# Turning a rounded numerical certificate into a proof: the out-of-plane π electrons of the molecule B=C=[SiH]C with its B–C2 bond stretched to 1.50 Å

The molecule C₂H₅BSi (SMILES B=C=[SiH]C, with its heavy atoms numbered from the left), with its B–C2 bond stretched from 1.36 to 1.50 Å. Bond lengths in Å: C2–Si 1.75. We keep 2 electrons in 3 localized RHF/6-31G orbitals, and freeze the other 34. Filled in the mean field: 1 = π(B–C2–Si). Empty: 2 = p(B), 3 = π*(C2–Si).

H = Σ h_pq E_pq + ½ Σ (pq|rs) (E_pq E_rs − δ_qr E_ps), where E_pq = a†_p↑ a_q↑ + a†_p↓ a_q↓. It is defined by these rounded integrals, in units of 10 millihartree, with h_pq = h_qp and (pq|rs) = (qp|rs) = (rs|pq). Any others are zero.
h11 = −66, h22 = −34, h33 = −42, h12 = 4, h13 = −7, h23 = −5
(11|11) = 36, (11|22) = 29, (11|33) = 33, (22|22) = 44, (22|33) = 23, (33|33) = 36
(12|12) = 5, (13|13) = 9, (23|23) = 2
(11|12) = −4, (11|13) = 7, (11|23) = −4, (22|12) = 6, (22|13) = 7, (22|23) = −2, (33|12) = −6, (33|13) = 2, (33|23) = −2
(12|13) = −1, (12|23) = 1, (13|23) = −4

Proved bounds are rounded outwards, and the gaps between them come from the printed numbers. Means, estimates and other approximate numbers below are rounded one at a time, so a list of them can miss its exact total in the last digit, and one that shows as zero may just be small.

Let E be the lowest energy of 2 electrons with total spin 0. A numerical solver can find a sum of squares that nearly equals H − L, but its output is inexact, so it proves nothing as it stands. The aim is to repair it while giving up as little of L as possible. We keep very few digits here, so that the cost of each step shows.

## A trial state

H is small enough to diagonalize numerically, so we use the ground state and its energy to choose a short trial state, allowing up to nine configurations and 30 determinants in all. For an upper bound, mix these configurations, where |↑0↓⟩ means a†_1↑ a†_3↓ acting on the vacuum, and so on:
φ1 = |200⟩
φ2 = |002⟩
φ3 = |020⟩
φ4 = |↑0↓⟩ − |↓0↑⟩
φ5 = |0↑↓⟩ − |0↓↑⟩
The determinant |200⟩ has the energy −2·66 + 36 = −96. By the Slater–Condon rules, the lower triangle of ⟨φi|H + 96|φj⟩ is
φ1: 0
φ2: 9, 48
φ3: 5, 2, 72
φ4: 0, −10, 2, 60
φ5: −2, −14, −14, −12, 90
Take ψ = 100 φ1 − 19 φ2 − 7 φ3 − 3 φ4 − 2 φ5. Then ⟨ψ|H + 96|ψ⟩ = −20768 and ⟨ψ|ψ⟩ = 10436, so E ≤ −96 − 20768/10436 ≤ −97.99.

## The solver's answer

Let e_pqrs = E_pq E_rs − δ_qr E_ps, n_p = E_pp and T_pq = E_pq + E_qp, with numbers in place of subscripts, as in e1123, let N count the electrons, and let S² be the square of their total spin. P_pp = a_p↓ a_p↑ and P_pq = a_q↓ a_p↑ + a_p↓ a_q↑ remove singlet pairs. R_pq = (√2 a_q↑ a_p↑, a_q↓ a_p↑ + a_q↑ a_p↓, √2 a_q↓ a_p↓) removes a triplet pair. S_pq = ½ a_p† σ a_q, with σ the Pauli matrices, is a spin vector. Products of vectors are summed over their components. We give the solver a small penalty, refined over three runs, that favours using fewer operators. Here we let the solver use only one-electron operators and the P and R. The solver says that H − L ≈ Σ G_XY X†Y + Z, with L = −98, where
Z = (N − 2)(−49 + 21.3 n1 + 7.1 n2 + 18.6 n3 − 3.9 T12 + 1.1 T13 − 6.1 T23) − 0.5 S²
vanishes on the states in question. G should be positive semidefinite, which would make the first part a sum of squares. It has these blocks, shown by their lower triangles.

Block 1:
P11: 0.4
P22: 3.5, 29.1
P33: 0.7, 6.3, 1.4
P12: 1.2, 9.8, 2.1, 3.8
P13: −0.1, −0.5, −0.1, −0.8, 0.7
P23: 0.5, 4.5, 0.9, 2.2, −0.9, 1.6

Block 2:
R12: 2.1
R13: −0.7, 0.2
R23: −0.1, 0, 0

Block 3:
n1: 0
E12: −0.1, 5.4
E13: 0.4, −5.5, 12.6
E21: 0, 0.2, −0.1, 0
n2: 0, −0.3, 0.2, 0, 0
E23: 0, 0.9, −0.7, 0, −0.1, 0.2
E31: 0.1, −1, 2.3, 0, 0, −0.1, 0.4
E32: 0, −2.7, 1.3, −0.2, 0.2, −0.5, 0.2, 1.8
n3: 0, 0.5, −0.6, 0, 0, 0.1, −0.1, −0.2, 0

Block 4:
S11: 5.2
S12: 1.5, 11.4
S13: −8.7, −3.6, 14.7
S21: −0.1, −0.7, 0.2, 0
S22: −0.2, −0.7, 0.4, 0, 0
S23: −1.5, −1.4, 2.6, 0.1, 0.1, 0.5
S31: 1.4, 0.5, −2.4, 0, −0.1, −0.4, 0.4
S32: −5.8, −7, 10.2, 0.4, 0.6, 2.1, −1.6, 9
S33: 1.3, 5, −2.6, −0.3, −0.3, −0.8, 0.4, −3.7, 2.3

## What is wrong with it

First, the identity isn't exact. To find the error ε = H − L − Z − Σ G X†Y, put everything in normal order, using
P_pr†P_qs = e_pqrs + e_psrq, halved for each P with two equal indices
R_pr†R_qs = e_pqrs − e_psrq
E_qp†E_rs = e_pqrs + δ_qr E_ps
S_qp†S_rs = ¾ δ_qr E_ps − ¼ e_pqrs − ½ e_psrq
An operator and its adjoint have the same mean in a real state, so we count them together. For example, here are a few coefficients in H, less those in Z and in each block that has them:
e1113: 14 − 2.2 + 0.2 − 1 − 10.95 = 0.05
e1221: 5 − 0.5 − 3.8 + 2.1 − 5.4 + 2.65 = 0.05
e1231: −2 + 1.6 − 1.4 + 11 − 9.1 = 0.1
e1322: 14 − 2.2 − 4.4 − 0.2 − 0.4 − 6.75 = 0.05
e2332: 2 − 0.5 − 1.6 − 2 + 2.075 = −0.025
Altogether,
ε = 0.075 E11 + 0.15 E12 − 0.1 E13 − 0.025 E22 + 0.2 E23 + 0.05 E33 + 0.025 e1111 − 0.3 e1112 + 0.05 e1113 + 0.05 e1122 − 0.05 e1123 + 0.15 e1133 + 0.05 e1212 + 0.25 e1213 + 0.05 e1221 − 0.25 e1222 + 0.05 e1223 + 0.1 e1231 + 0.1 e1232 − 0.05 e1233 + 0.1 e1313 + 0.05 e1322 + 0.1 e1323 + 0.075 e1331 + 0.1 e1333 − 0.025 e2222 + 0.05 e2223 + 0.05 e2233 − 0.15 e2323 − 0.025 e2332 − 0.15 e2333 + 0.05 e3333

Second, an optimal G has eigenvalues at zero, and rounding pushes some of them below it. The blocks' lowest eigenvalues, rounded down and checked exactly, are −0.113, −0.051, −0.089 and −0.117.

## The crudest repair

The mean of each E is at most 2 in size, and that of each e at most 4. Adding up the sizes of the coefficients gives ε ≥ −2·0.6 − 4·2.45 = −11. A block whose lowest eigenvalue is −η is at least −η Σ X†X, and each X†X is at most its largest eigenvalue:
block 1: Σ X†X ≤ 1 + 1 + 1 + 2 + 2 + 2 = 9
block 2: Σ X†X ≤ 6 + 6 + 6 = 18
block 3: Σ X†X ≤ 4 + 2 + 2 + 2 + 4 + 2 + 2 + 2 + 4 = 24
block 4: Σ X†X ≤ 0.75 + 1.5 + 1.5 + 1.5 + 0.75 + 1.5 + 1.5 + 1.5 + 0.75 = 11.25
So E ≥ −98 − 11 − 9·0.113 − 18·0.051 − 24·0.089 − 11.25·0.117 = −114.38725.

## Using the number of pairs

That allows every term of ε to be as bad as the limits of 2 and 4 permit, all at once, although its mean in ψ is only about 0.15. A better way is to treat ε like a Hamiltonian. For a fixed number of particles it is a constant plus a sum over pairs, with its one-particle part shared among each particle's partners. So it is at least that constant, plus the number of singlet pairs times the lowest singlet eigenvalue of that two-particle matrix, and the same for triplets. Here the electrons form 1 singlet and 0 triplet pairs, and the 4 holes 3 and 3. With the eigenvalues rounded down,
by electrons, ε ≥ −0.272
by holes, ε ≥ 1.1 − 3·0.502 − 3·0.283 = −1.255

The same method applies to the sum of the terms −η Σ X†X, whose mean in ψ is about −1.18. By electrons, it is at least −1.289. By holes, it is at least −3.003 + 3·0.085 + 3·0.448 = −1.404. So E ≥ −98 − 0.272 − 1.289 = −99.561.

## Letting the pair blocks absorb the errors

An error only matters in the directions where G is nearly zero. Elsewhere G can absorb it for nothing. The blocks of P and R are themselves a two-particle matrix for electrons, and those of their adjoints are one for holes. So add ε, and the terms −η Σ X†X of all the other blocks, to one of these before taking its lowest eigenvalues.
With blocks 1 and 2, by electrons, the sum is at least −1.085.
So E ≥ −98 − 1.085 = −99.085.

## Raising only the cheap diagonal entries

Adding η to every diagonal entry of a block costs η times the mean of Σ X†X. It may be cheaper to raise only the entries that its negative directions need, and among those to prefer an X†X with a small mean in ψ.
In block 3 the means are about 3.83, 0.01, 0.07, 1.92, 0.02, 0.07, 1.92, 0.01 and 0.14. Adding 0.04 for n1, 0.07 for E21, 0.17 for n2, 0.07 for E23, 0.09 for E31, 0.03 for E32 and 0.08 for n3 makes it positive.
In block 4 the means are about 0.00, 0.01, 0.05, 1.44, 0.00, 0.05, 1.44, 0.01 and 0.00. Adding 0.04 for S11, 0.05 for S13, 0.08 for S21, 0.19 for S22, 0.07 for S23, 0.04 for S31, 0.22 for S32 and 0.08 for S33 makes it positive.
With these in place of the terms in η, the sum by electrons is at least −0.766. So E ≥ −98 − 0.766 = −98.766.

## Writing out the squares instead

Another way to make a block positive is to write it as explicit squares. Complete the square on its largest diagonal entry, round the coefficients, and repeat until only rounding errors are left. Squares are positive however they are rounded, and what is left of the block joins ε.
block 3: 12.6|E13 + 0.03 n1 − 0.44 E12 − 0.01 E21 + 0.02 n2 − 0.06 E23 + 0.18 E31 + 0.1 E32 − 0.05 n3|² + 2.96|E12 + 0.02 n1 + 0.05 E21 − 0.06 n2 + 0.19 E23 − 0.72 E32 + 0.08 n3|²
block 4: 14.7|S13 − 0.59 S11 − 0.24 S12 + 0.01 S21 + 0.03 S22 + 0.18 S23 − 0.16 S31 + 0.69 S32 − 0.18 S33|² + 10.6|S12 − 0.06 S11 − 0.06 S21 − 0.06 S22 − 0.07 S23 − 0.01 S31 − 0.43 S32 + 0.41 S33|²
With no terms in η, the sum by electrons is then at least −0.144. So E ≥ −98 − 0.144 = −98.144.

## What each repair costs

| repair | loss from L, in millihartree |
| --- | --- |
| adding up the sizes | 164 |
| counting pairs | 15.6 |
| absorbing the errors | 10.8 |
| raising only the cheap entries | 7.66 |
| writing out the squares | 1.44 |

## Result

So, rounding outwards, −98.15 ≤ E ≤ −97.99 is proved for this Hamiltonian. The window is 0.16 wide (about 1.6 millihartree). Diagonalizing in floating point gives E ≈ −98.00, which isn't part of the proof.

# The same method for the out-of-plane π electrons of the molecule B=C=[SiH]C with its B–C2 bond stretched to 2.00 Å

The molecule C₂H₅BSi (SMILES B=C=[SiH]C, with its heavy atoms numbered from the left), with its B–C2 bond stretched from 1.36 to 2.00 Å. Bond lengths in Å: C2–Si 1.75. We keep 2 electrons in 3 localized RHF/6-31G orbitals, and freeze the other 34. Filled in the mean field: 1 = π(C2–Si). Empty: 2 = p(B), 3 = π*(C2–Si).

H = Σ h_pq E_pq + ½ Σ (pq|rs) (E_pq E_rs − δ_qr E_ps), where E_pq = a†_p↑ a_q↑ + a†_p↓ a_q↓. It is defined by these rounded integrals, in units of 10 millihartree, with h_pq = h_qp and (pq|rs) = (qp|rs) = (rs|pq). Any others are zero.
h11 = −64, h22 = −32, h33 = −42, h12 = 4, h13 = −6, h23 = −3
(11|11) = 35, (11|22) = 22, (11|33) = 35, (22|22) = 46, (22|33) = 19, (33|33) = 38
(12|12) = 3, (13|13) = 11, (23|23) = 1
(11|12) = −4, (11|13) = 6, (11|23) = −2, (22|12) = 5, (22|13) = 5, (22|23) = −1, (33|12) = −5, (33|13) = 4, (33|23) = −2
(12|13) = −1, (13|23) = −3

Let E be the lowest energy of 2 electrons with total spin 0.

## A trial state

H is small enough to diagonalize numerically, so we use the ground state and its energy to choose a short trial state, allowing up to nine configurations and 30 determinants in all. For an upper bound, mix these configurations, where |200⟩ means a†_1↑ a†_1↓ acting on the vacuum, and so on:
φ1 = |200⟩
φ2 = |002⟩
φ3 = |020⟩
The determinant |200⟩ has the energy −2·64 + 35 = −93. By the Slater–Condon rules, the lower triangle of ⟨φi|H + 93|φj⟩ is
φ1: 0
φ2: 11, 47
φ3: 3, 1, 75
Take ψ = 50 φ1 − 11 φ2 − 2 φ3. Then ⟨ψ|H + 93|ψ⟩ = −6669 and ⟨ψ|ψ⟩ = 2625, so E ≤ −93 − 6669/2625 ≤ −95.54.

## The solver's answer

Here we let the solver use only one-electron operators and the P and R. The solver says that H − L ≈ Σ G_XY X†Y + Z, with L = −95.57, where
Z = (N − 2)(−47.8 + 18.8 n1 + 2.1 n2 + 21.3 n3 − 4.8 T12 + 4.7 T13 − 3.6 T23) + 1.5 S²
vanishes on the states in question. G should be positive semidefinite, which would make the first part a sum of squares. It has these blocks, shown by their lower triangles.

Block 1:
P11: 0.2
P22: 2.7, 44.1
P33: 0.2, 3.7, 0.3
P12: 0.7, 9.9, 0.9, 4.7
P13: 0, 0.2, 0, 0.5, 0.1
P23: 0.1, 2, 0.2, 0.1, −0.1, 0.1

Block 2:
R12: 0.1
R13: −0.4, 1.4
R23: −0.2, 0.6, 0.3

Block 3:
n1: 0
E12: 0, 1.4
E13: 0.2, −2.4, 15.6
E21: 0, 0, 0.1, 0
n2: 0, −0.1, 0, 0, 0
E23: 0, 0, 0.7, 0, 0, 0
E31: 0, −0.5, 3.4, 0, 0, 0.1, 0.7
E32: −0.1, 0.3, −7.9, −0.1, 0.1, −0.5, −1.7, 4.9

Block 4:
S11: 0.4
S12: −0.2, 6.1
S13: −1.7, −3.7, 11.8
S21: 0, −0.2, 0.1, 0
S22: −0.1, 0, 0.7, 0, 0.1
S23: 0.1, 0.1, −0.9, 0, −0.1, 0.2
S31: 0.4, 0.8, −2.7, 0, −0.2, 0.2, 0.6
S32: 0.7, −0.4, −5.4, 0, −0.7, 1.2, 1.4, 7.9
S33: −0.6, 2.4, 1.3, −0.1, 0.2, −0.2, −0.3, −1.8, 1.8

## What is wrong with it

First, the identity isn't exact.
For example, here are a few coefficients in H, less those in Z and in each block that has them:
e1123: −4 + 7.2 − 1 + 0.8 + 0.2 − 3.3 = −0.1
e1221: 3 + 1.5 − 4.7 + 0.1 − 1.4 + 1.425 = −0.075
e1231: −2 − 1 − 0.8 + 4.8 − 1.05 = −0.05
e1322: 10 − 9.4 − 0.2 − 0.4 − 0.15 = −0.15
e2332: 1 + 1.5 − 0.1 + 0.3 − 4.9 + 2.225 = 0.025
Altogether,
ε = −0.03 + 0.025 E11 − 0.1 E22 + 0.025 E33 + 0.025 e1111 − 0.1 e1112 + 0.25 e1113 + 0.05 e1122 − 0.1 e1123 + 0.05 e1133 − 0.05 e1213 − 0.075 e1221 − 0.1 e1223 − 0.05 e1231 − 0.05 e1232 + 0.25 e1233 − 0.05 e1313 − 0.15 e1322 − 0.05 e1332 + 0.1 e1333 + 0.05 e2222 − 0.2 e2223 + 0.1 e2233 + 0.1 e2323 + 0.025 e2332 − 0.2 e2333 + 0.025 e3333

Second, an optimal G has eigenvalues at zero, and rounding pushes some of them below it. The blocks' lowest eigenvalues, rounded down and checked exactly, are −0.076, −0.026, −0.113 and −0.066.

## The crudest repair

Adding up the sizes of the coefficients gives ε ≥ −0.03 − 2·0.15 − 4·2.2 = −9.13. A block whose lowest eigenvalue is −η is at least −η Σ X†X, and each X†X is at most its largest eigenvalue:
block 1: Σ X†X ≤ 1 + 1 + 1 + 2 + 2 + 2 = 9
block 2: Σ X†X ≤ 6 + 6 + 6 = 18
block 3: Σ X†X ≤ 4 + 2 + 2 + 2 + 4 + 2 + 2 + 2 = 20
block 4: Σ X†X ≤ 0.75 + 1.5 + 1.5 + 1.5 + 0.75 + 1.5 + 1.5 + 1.5 + 0.75 = 11.25
So E ≥ −95.57 − 9.13 − 9·0.076 − 18·0.026 − 20·0.113 − 11.25·0.066 = −108.8545.

## Using the number of pairs

That allows every term of ε to be as bad as the limits of 2 and 4 permit, all at once, although its mean in ψ is only about 0.09. A better way is to treat ε like a Hamiltonian. Here the electrons form 1 singlet and 0 triplet pairs, and the 4 holes 3 and 3. With the eigenvalues rounded down,
by electrons, ε ≥ −0.03 − 0.253 = −0.283
by holes, ε ≥ 0.97 − 3·0.506 − 3·0.251 = −1.301

The same method applies to the sum of the terms −η Σ X†X, whose mean in ψ is about −1.16. By electrons, it is at least −1.254. By holes, it is at least −2.056 − 3·0.16 + 3·0.326 = −1.558. So E ≥ −95.57 − 0.283 − 1.254 = −97.107.

## Letting the pair blocks absorb the errors

The blocks of P and R are themselves a two-particle matrix for electrons, and those of their adjoints are one for holes. So add ε, and the terms −η Σ X†X of all the other blocks, to one of these before taking its lowest eigenvalues.
With blocks 1 and 2, by electrons, the sum is at least −0.03 − 1.13 = −1.16.
So E ≥ −95.57 − 1.16 = −96.73.

## Raising only the cheap diagonal entries

In block 3 the means are about 3.81, 0.00, 0.09, 1.90, 0.01, 0.09, 1.90 and 0.00. Adding 0.05 for n1, 0.08 for E13, 0.03 for E21, 0.05 for n2, 0.26 for E23 and 0.15 for E31 makes it positive.
In block 4 the means are about 0.00, 0.00, 0.07, 1.43, 0.00, 0.07, 1.43, 0.00 and 0.00. Adding 0.1 for S11, 0.04 for S21, 0.07 for S22, 0.09 for S23, 0.08 for S31 and 0.07 for S33 makes it positive.
With these in place of the terms in η, the sum by electrons is at least −0.03 − 0.965 = −0.995. So E ≥ −95.57 − 0.995 = −96.565.

## Writing out the squares instead

block 3: 15.6|E13 + 0.01 n1 − 0.15 E12 + 0.01 E21 + 0.04 E23 + 0.22 E31 − 0.51 E32|² + 1.05|E12 + 0.02 n1 + 0.02 E21 − 0.1 n2 + 0.09 E23 + 0.01 E31 − 0.85 E32|²
block 4: 11.8|S13 − 0.14 S11 − 0.31 S12 + 0.01 S21 + 0.06 S22 − 0.08 S23 − 0.23 S31 − 0.46 S32 + 0.11 S33|² + 5.4|S32 − 0.01 S11 − 0.39 S12 + 0.01 S21 − 0.07 S22 + 0.14 S23 + 0.03 S31 − 0.22 S33|² + 4.14|S12 − 0.18 S11 − 0.03 S21 + 0.02 S22 + 0.02 S23 + 0.01 S31 + 0.56 S33|²
With no terms in η, the sum by electrons is then at least −0.03 − 0.321 = −0.351. So E ≥ −95.57 − 0.351 = −95.921.

## What each repair costs

| repair | loss from L, in millihartree |
| --- | --- |
| adding up the sizes | 133 |
| counting pairs | 15.4 |
| absorbing the errors | 11.6 |
| raising only the cheap entries | 9.95 |
| writing out the squares | 3.51 |

## Result

So, rounding outwards, −95.93 ≤ E ≤ −95.54 is proved for this Hamiltonian. The window is 0.39 wide (about 3.9 millihartree). Diagonalizing in floating point gives E ≈ −95.57, which isn't part of the proof.

# The same method for the π electrons of the molecule B=C=[SiH]C with its B–C2 bond stretched to 2.80 Å

The molecule C₂H₅BSi (SMILES B=C=[SiH]C, with its heavy atoms numbered from the left), with its B–C2 bond stretched from 1.36 to 2.80 Å. Bond lengths in Å: C2–Si 1.75. We keep 2 electrons in 3 localized RHF/6-31G orbitals, and freeze the other 34. Filled in the mean field: 1 = π(C2–Si). Empty: 2 = p(B), 3 = π*(C2–Si).

H = Σ h_pq E_pq + ½ Σ (pq|rs) (E_pq E_rs − δ_qr E_ps), where E_pq = a†_p↑ a_q↑ + a†_p↓ a_q↓. It is defined by these rounded integrals, in units of 10 millihartree, with h_pq = h_qp and (pq|rs) = (qp|rs) = (rs|pq). Any others are zero.
h11 = −63, h22 = −24, h33 = −43, h12 = 2, h13 = −5, h23 = −1
(11|11) = 36, (11|22) = 15, (11|33) = 36, (22|22) = 48, (22|33) = 15, (33|33) = 39
(13|13) = 12
(11|12) = −2, (11|13) = 5, (22|12) = 2, (22|13) = 3, (33|12) = −2, (33|13) = 6, (33|23) = −1
(13|23) = −1

Let E be the lowest energy of 2 electrons with total spin 0.

## A trial state

H is small enough to diagonalize numerically, so we use the ground state and its energy to choose a short trial state, allowing up to nine configurations and 30 determinants in all. For an upper bound, mix these configurations, where |200⟩ means a†_1↑ a†_1↓ acting on the vacuum, and so on:
φ1 = |200⟩
φ2 = |002⟩
The determinant |200⟩ has the energy −2·63 + 36 = −90. By the Slater–Condon rules, the lower triangle of ⟨φi|H + 90|φj⟩ is
φ1: 0
φ2: 12, 43
Take ψ = 20 φ1 − 5 φ2. Then ⟨ψ|H + 90|ψ⟩ = −1325 and ⟨ψ|ψ⟩ = 425, so E ≤ −90 − 1325/425 ≤ −93.11.

## The solver's answer

Here we let the solver use only one-electron operators and the P and R. The solver says that H − L ≈ Σ G_XY X†Y + Z, with L = −93.15, where
Z = (N − 2)(−46.6 + 18.3 n1 − 4 n2 + 19.7 n3 − 2.1 T12 + 5.6 T13 − 0.9 T23) + 0.4 S²
vanishes on the states in question. G should be positive semidefinite, which would make the first part a sum of squares. It has these blocks, shown by their lower triangles.

Block 1:
P22: 21.2
P33: 0.1, 0.2
P12: 3.4, 0.1, 0.6
P23: −0.1, 0, 0, 0

Block 2:
R12: 0.3
R13: 0.3, 2.8
R23: 0, 0.2, 0

Block 3:
n1: 0
E12: 0, 0
E13: −0.1, −0.2, 16.4
E21: 0, 0, 0.2, 0
n2: 0, 0.5, −2, 0.2, 17.7
E23: 0, 0, −0.2, 0, −0.8, 0
E31: 0, 0, 4.3, 0.1, −0.5, −0.1, 1.1
E32: 0, 0.1, −1.8, 0, 1.9, −0.1, −0.5, 0.4
n3: 0, 0, 0.2, 0, −0.2, 0, 0.1, 0, 0

Block 4:
S11: 0.1
S12: −0.1, 0.2
S13: 0.9, −1.2, 8.7
S21: 0, 0, −0.1, 0
S23: 0, 0, −0.1, 0, 0
S31: −0.2, 0.3, −2.3, 0, 0, 0.6
S32: −0.1, 0.1, −1, 0, 0, 0.3, 0.1
S33: 0, 0, −0.1, 0, 0, 0, 0, 0

## What is wrong with it

First, the identity isn't exact.
For example, here are a few coefficients in H, less those in Z and in each block that has them:
e1122: 15 − 14.1 − 0.6 − 0.3 + 0.1 = 0.1
e1323: −2 − 0.2 + 3.8 − 1.5 = 0.1
e1331: 12 + 0.4 + 2.8 − 17.5 + 2.325 = 0.025
e1332: −2 + 0.4 + 1.4 + 0.1 = −0.1
e2233: 15 − 15.5 + 0.4 + 0.05 = −0.05
Altogether,
ε = −0.05 − 0.025 E11 + 0.1 E12 − 0.15 E13 − 0.025 E22 + 0.075 E33 + 0.075 e1111 + 0.05 e1112 + 0.05 e1113 + 0.1 e1122 − 0.05 e1123 + 0.05 e1133 − 0.1 e1213 + 0.15 e1221 − 0.15 e1223 + 0.1 e1231 − 0.05 e1313 − 0.1 e1322 + 0.1 e1323 + 0.025 e1331 − 0.1 e1332 + 0.05 e1333 − 0.2 e2223 − 0.05 e2233 + 0.1 e2323 + 0.025 e2332 − 0.2 e2333

Second, an optimal G has eigenvalues at zero, and rounding pushes some of them below it. The blocks' lowest eigenvalues, rounded down and checked exactly, are −0.009, −0.016, −0.149 and −0.079.

## The crudest repair

Adding up the sizes of the coefficients gives ε ≥ −0.05 − 2·0.375 − 4·1.875 = −8.3. A block whose lowest eigenvalue is −η is at least −η Σ X†X, and each X†X is at most its largest eigenvalue:
block 1: Σ X†X ≤ 1 + 1 + 2 + 2 = 6
block 2: Σ X†X ≤ 6 + 6 + 6 = 18
block 3: Σ X†X ≤ 4 + 2 + 2 + 2 + 4 + 2 + 2 + 2 + 4 = 24
block 4: Σ X†X ≤ 0.75 + 1.5 + 1.5 + 1.5 + 1.5 + 1.5 + 1.5 + 0.75 = 10.5
So E ≥ −93.15 − 8.3 − 6·0.009 − 18·0.016 − 24·0.149 − 10.5·0.079 = −106.1975.

## Using the number of pairs

That allows every term of ε to be as bad as the limits of 2 and 4 permit, all at once, although its mean in ψ is only about 0.08. A better way is to treat ε like a Hamiltonian. Here the electrons form 1 singlet and 0 triplet pairs, and the 4 holes 3 and 3. With the eigenvalues rounded down,
by electrons, ε ≥ −0.05 − 0.182 = −0.232
by holes, ε ≥ 0.15 − 3·0.15 − 3·0.134 = −0.702

The same method applies to the sum of the terms −η Σ X†X, whose mean in ψ is about −1.43. By electrons, it is at least −1.438. By holes, it is at least −2.13 − 3·0.205 + 3·0.359 = −1.668. So E ≥ −93.15 − 0.232 − 1.438 = −94.82.

## Letting the pair blocks absorb the errors

The blocks of P and R are themselves a two-particle matrix for electrons, and those of their adjoints are one for holes. So add ε, and the terms −η Σ X†X of all the other blocks, to one of these before taking its lowest eigenvalues.
With blocks 1 and 2, by electrons, the sum is at least −0.05 − 1.494 = −1.544.
So E ≥ −93.15 − 1.544 = −94.694.

## Raising only the cheap diagonal entries

In block 3 the means are about 3.76, 0.00, 0.12, 1.88, 0.00, 0.12, 1.88, 0.00 and 0.24. Adding 0.02 for n1, 0.28 for E12, 0.06 for E21, 0.24 for E23, 0.18 for E31, 0.18 for E32 and 0.13 for n3 makes it positive.
In block 4 the means are about 0.00, 0.00, 0.09, 1.41, 0.09, 1.41, 0.00 and 0.00. Adding 0.2 for S11, 0.11 for S12, 0.04 for S21, 0.09 for S23, 0.08 for S31, 0.05 for S32 and 0.12 for S33 makes it positive.
With these in place of the terms in η, the sum by electrons is at least −0.05 − 1.46 = −1.51. So E ≥ −93.15 − 1.51 = −94.66.

## Writing out the squares instead

block 3: 17.7|n2 + 0.03 E12 − 0.11 E13 + 0.01 E21 − 0.05 E23 − 0.03 E31 + 0.11 E32 − 0.01 n3|² + 16.2|E13 − 0.01 n1 − 0.01 E12 + 0.01 E21 − 0.02 E23 + 0.26 E31 − 0.1 E32 + 0.01 n3|²
block 4: 8.7|S13 + 0.1 S11 − 0.14 S12 − 0.01 S21 − 0.01 S23 − 0.26 S31 − 0.11 S32 − 0.01 S33|²
With no terms in η, the sum by electrons is then at least −0.05 − 0.262 = −0.312. So E ≥ −93.15 − 0.312 = −93.462.

## What each repair costs

| repair | loss from L, in millihartree |
| --- | --- |
| adding up the sizes | 130 |
| counting pairs | 16.7 |
| absorbing the errors | 15.4 |
| raising only the cheap entries | 15.1 |
| writing out the squares | 3.12 |

## Result

So, rounding outwards, −93.47 ≤ E ≤ −93.11 is proved for this Hamiltonian. The window is 0.36 wide (about 3.6 millihartree). Diagonalizing in floating point gives E ≈ −93.14, which isn't part of the proof.